13 repelling beads joined by 24 springs into a wheel with 12 spokes

Classical beads a to m move in three dimensions. Each of the springs ab, ac, am, bc, bd, be, bf, bg, bh, bi, bj, bk, bl, bm, cd, de, ef, fg, gh, hi, ij, jk, kl, lm has the energy r²/2, and each of the 78 pairs of beads adds 1/r, r being their distance. Springs can cross. Enclose the lowest energy E₀.

Bounds are rounded outwards (lower ones down, upper ones up), the best c down, and energies in other dimensions up. Unless stated otherwise, gaps come from the printed bounds.

For any w > 0, 1/r ≥ m(w) − wr²/2 with m = (3/2)w^(1/3), and equality at w = 1/r³. Giving each pair a weight w leaves Σ m(w) plus a quadratic form in the positions, with the matrix Ω = L − L(w), where L is the springs' graph Laplacian and L(w) that of the weights. So Ω ⪰ 0 proves E₀ ≥ Σ m(w).

Equal weights. The degrees are 3, 12, 3, 3, 3, 3, 3, 3, 3, 3, 3, 3, 3, and det(λ − L) = λ(λ − 2)²(λ − 3)²(λ − 4)²(λ − 5)(λ − 13)(λ² − 6λ + 6)². Its lowest nonzero root, 1.2679, must cover the eigenvalue 13w of L(w), so w = 0.09753 (rounded down) and E₀ ≥ 53.85.

Paths. There are 24, 54 pairs at graph distances D = 1, 2. Try w = c/D³. By Cauchy–Schwarz a pair's r² is at most D times the sum of r² along a shortest path, so it loads each spring there by c/D², shared equally among such paths. The loads, divided by c, are
ab bc bd be bf bg bh bi bj bk bl bm: 1 + 8/4 = 3
ac am cd de ef fg gh hi ij jk kl lm: 1 + 1/4 = 1.25
Loads up to 1 keep Ω ⪰ 0, so c ≈ 0.3333. The unrounded c gives m ≈ 1.0400, 0.5200 and E₀ ≥ 53.04. Testing Ω directly allows c = 0.4636, for 59.20.

Free weights. E is convex in the Gram matrix of the beads, so its minimum in 12 dimensions is easy to find, and its unrounded distances give the best w, here rounded down.
pairs | D | r | w | m | r in 3D
ab bc bd be bf bg bh bi bj bk bl bm | 1 | 1.526 | 0.281 | 0.9825 | 1.55
ac am cd de ef fg gh hi ij jk kl lm | 1 | 1.069 | 0.818 | 1.4028 | 1.03–1.05
ad al ce cm df eg fh gi hj ik jl km | 2 | 1.936 | 0.137 | 0.7733 | 1.80–1.96
ae ak cf cl dg dm eh fi gj hk il jm | 2 | 2.465 | 0.0667 | 0.6083 | 2.22–2.58
af aj cg ck dh dl ei em fj gk hl im | 2 | 2.644 | 0.0541 | 0.5673 | 2.39–2.92
ag ai ch cj di dk ej el fk fm gl hm | 2 | 2.600 | 0.0569 | 0.5769 | 2.40–3.03
ah ci dj ek fl gm | 2 | 2.547 | 0.0605 | 0.5889 | 2.42–3.07
Ω has the diagonal 0.393, 8.628, 0.393, 0.393, 0.393, 0.393, 0.393, 0.393, 0.393, 0.393, 0.393, 0.393, 0.393, and exact elimination finds only the positive pivots 0.393, 7.31, 0.158, 0.1, 0.07, 0.05, 0.05, 0.04, 0.04, 0.04, 0.02, 0.01. So E₀ ≥ 62.46. Weights of 14 digits (0.01 s) give 62.50, and with the best of 150 descents in 3D,
62.50 ≤ E₀ ≤ 62.80.

Relative to the upper bound, the gap is 14% with equal weights, 16% with paths, 5.7% with the best c and 0.48% with free weights. The relaxed optimum spans 4 dimensions (numerically), with Σx² = 9.73, 9.73, 4.25, 4.25 along its principal axes. The trial has Σx² = 11.4, 11.4, 6.01. Of the gap, from unrounded values, 14.8% is the quadratic form Ω, and the tangents lose 85.2%, led by the rows of ag (27.8%), ah (18.7%) and af (15.8%). The best energies found in 1D (86.52) and in 2D (64.22) obey the same bound.